Frustrating spins 1 on a fan of 4 triangles

All 6 sites have spin s = 1. H = Σ J Sᵢ·Sⱼ over 9 bonds:
J = 1 on 1–6, 2–6, 3–6, 4–6, 5–6
J = −1 on 1–2, 4–5
J = x on 2–3, 3–4
As x rises from 0, bound the first point x* at which the ground state's total spin changes.

Bounds are rounded outwards (lower ones down, upper ones up), and the intercepts and slopes of the states' lines are rounded up. Percentages come from the printed bounds.

Write H = A + xB. For x ≤ 0, Lieb–Mattis applies to the sublattices {1…5} and {6}, of spins 5×1 = 5 and 1, so S = 4. Let E be the lowest energy with S = 4, and F that of the other 6 sectors. Certified diagonalization (<0.1 s) gives, at x = 0:
S | multiplets | energy ≥ | slope ⟨B⟩ ≤
0 | 15 | −4.001 | −1.500
1 | 36 | −5.001 | −2.000
2 | 40 | −6.001 | −2.500
3 | 29 | −7.001 | −0.500
4 | 15 | −8.001 | 2.001
5 | 5 | −3.001 | 2.001
6 | 1 | 2.999 | 2.001

Split B into solvable pieces, with S(…) summing spins:
  S₃·S(2,4) ≥ −1×(2 + 1) = −3
So B ≥ −3. By Weyl, F ≥ −7.001 − 3x while E's state at x = 0 gives E ≤ −7.999 + 2.001x, so x* ≥ 0.998/5.001 ≥ 0.199.

E and F are concave, so they lie above their chords and below their states' lines ⟨A⟩ + x⟨B⟩. The spin holds while one of E's lines is under F's chords, and has changed once one of F's lines is under E's chords. A coarse scan first finds the spin changed at x = 0.5, so start there.
x = 0.5: E ≥ −7.001 with line −7.999 + 2.001x, and F ≥ −7.351 (S = 3) with line −6.937 − 0.827x.
  −7.999 + 2.001x minus F's chord is −0.998 at 0 and 0.3525 at 0.5, so x* ≥ 0.5×0.998/1.3505 ≥ 0.3694.
  −6.937 − 0.827x minus E's chord is 1.064 at 0 and −0.3495 at 0.5, so x* ≤ 0.5×1.064/1.4135 ≤ 0.3764.
x = 0.373: E ≥ −7.2541 with line −7.9999 + 2.0001x, and F ≥ −7.2485 (S = 3) with line −6.9568 − 0.7817x.
  [0, 0.373] is safe: at worst, at 0.373, −7.253 < −7.249.
  −7.9999 + 2.0001x minus F's chord is −0.0053627 at 0.373 and 0.35115 at 0.5, so x* ≥ 0.373 + 0.127×0.0053627/0.3565127 ≥ 0.3749.
  −6.9568 − 0.7817x minus E's chord is 0.0057259 at 0.373 and −0.34665 at 0.5, so x* ≤ 0.373 + 0.127×0.0057259/0.3523759 ≤ 0.3751.

So 0.3749 ≤ x* ≤ 0.3751. The width is 0.053% of the lower end, and Weyl's bound reached 53% of that end. To first order in x, S = 3 would cross at (−7.001 + 8.001)/(2.001 + 0.5) ≈ 0.400. Classical spins start to cant near 0.375. Further diagonalization finds a ground state with S = 3 at x = 0.376 and 0.5; S = 2 at x = 1, 1.5, 2, 3, 5 and 10.